Lowest energy at 3 flux quanta per cell in a rectangular lattice with plane group pm

A spinless charge in the infinite plane has H = (−i∇ − A)² + V, with

V = −0.2 C₁ + 0.2 C₂ + 0.2 C₃
C₁ = cos y
C₂ = sin y
C₃ = cos x sin y

The coordinates are the phases bᵢ·r of the cell's reciprocal basis, so ∇² = ∂x² + 2∂y², with energies in units of ħ²b₁²/2m. Reciprocal vectors G = (h, j) have integer entries, and |G|² = h² + 2j². Lengths are in units of 1/b₁. The field B = curl A is uniform, and B times the cell's area is 2π × 3. Bound the bottom E₀ of the spectrum.

Bounds are rounded outwards (lower ones down, upper ones up) unless marked ≈, and the factors exp(−X/2) and √(1 − exp(−X)) below are rounded up. Percentages come from the printed numbers.

The cell's area is 4π²/√2, so B ≈ 0.6752372, and without V the Landau levels are (2n + 1)B. Term by term V ≥ −(0.2×1 + 0.2×1 + 0.2×1) = −0.6, and subdividing the cell proves V ≥ v = −0.448. Hence E₀ ≥ B + v ≥ 0.227. By the diamagnetic inequality, E₀ is also at least its value with no field, which plane waves put above −0.024. To mix the two, let K = (−i∇ − A)² ≥ B and write H = 0.8K + (0.2K + V). The bracket is at least the bottom of −0.2∇² + V, which plane waves put above −0.108. So E₀ ≥ 0.8B − 0.108 ≥ 0.432, better than either.

Let P project on the lowest Landau level. It turns a wave exp(iG·r) into exp(−X/2) times a unitary, with X = |G|²/2B. These are the waves of V and V²:

wave | G² | sum of coefficients' sizes ≤ | X | exp(−X/2) ≤
C₁ | 2 | 1 | 1.481 | 0.477
C₂ | 2 | 1 | 1.481 | 0.477
C₃ | 3 | 1 | 2.22 | 0.330
C₄ = cos x | 1 | 1 | 0.740 | 0.691
C₅ = cos 2x | 4 | 1 | 2.96 | 0.228
C₆ = cos 2y | 8 | 1 | 5.92 | 0.052
C₇ = sin 2y | 8 | 1 | 5.92 | 0.052
C₈ = cos x cos 2y | 9 | 1 | 6.66 | 0.036
C₉ = cos x sin 2y | 9 | 1 | 6.66 | 0.036
C₁₀ = cos 2x cos 2y | 12 | 1 | 8.89 | 0.012

So ‖PVP‖ ≤ 0.2×0.477 + 0.2×0.477 + 0.2×0.33 = 0.2568. Each wave leaks out of the level with amplitude √(1 − exp(−X)), so the squared coupling to higher levels is at most (0.2×0.879 + 0.2×0.879 + 0.2×0.945)² ≤ 0.2923. It's also at most ‖PV²P‖, and
V² = 0.05 + 0.04 C₄ + 0.01 C₅ − 0.01 C₆ − 0.04 C₇ − 0.04 C₈ − 0.04 C₉ − 0.01 C₁₀
makes that at most 0.05 + 0.04×0.691 + 0.01×0.228 + 0.01×0.052 + 0.04×0.052 + 0.04×0.036 + 0.04×0.036 + 0.01×0.012 ≤ 0.0856. The two blocks of H are at least B − 0.2568 ≥ 0.4184 and 3B + v ≥ 1.5777. The 2×2 matrix with that diagonal and squared coupling 0.0856 gives E₀ ≥ 0.348, which is no improvement. From above, the level's Gaussian state damps each wave by exp(−X). Centred at (0, 5/3)π, where C₁ ≈ 0.50, C₂ ≈ −0.87 and C₃ ≈ −0.87, it gives E₀ ≤ 0.595.

The unitaries for (1, 0) and (0, 1) commute up to exp(±2πi × 1/3), so they reduce to 3×3 clock and shift matrices, times phases exp(iθ₁) and exp(iθ₂). Now let P keep N levels. At each θ, Ritz's method gives an upper bound. Any E < (2N + 1)B + v is a lower one if no eigenvalue falls below it on subtracting [PV²P − (PVP)²]/[(2N + 1)B + v − E] (Schur). The best state's energy is stationary in θ, so a grid of half-spacing δ misses it by at most ½Σ|V(G)|(|h| + |j|)²δ² ≈ 0.541δ², an allowance that the lower bounds include.

N | (2N + 1)B + v | E₀ ≥ | E₀ ≤ | width/(B − E₀) | allowance for θ | time
1 | 1.58 | 0.500 | 0.535 | 23% | 0.00020 | 0.3 s
2 | 2.93 | 0.518 | 0.532 | 9.1% | 0.00020 | 0.3 s
4 | 5.63 | 0.5217 | 0.5231 | 0.91% | 2.3×10⁻⁵ | 0.6 s
8 | 11.03 | 0.521956 | 0.521990 | 0.022% | 2.3×10⁻⁵ | 0.9 s
20 | 27.24 | 0.521957 | 0.521981 | 0.016% | 2.3×10⁻⁵ | 3.0 s

So 0.521957 ≤ E₀ ≤ 0.521981, and the lattice lowers the energy by between 0.153256 and 0.153281. The lowest level's upper bound alone finds 92% of the proved 0.153256. At other fields:

flux quanta | B | E₀ | B − E₀
0 | 0 | [−0.024, −0.023] | [0.023, 0.024]
2 | 0.4502 | [0.335, 0.336] | [0.114, 0.116]
3 | 0.6752372 | [0.521957, 0.521981] | [0.153256, 0.153281]
6 | 1.3505 | [1.119, 1.121] | [0.229, 0.232]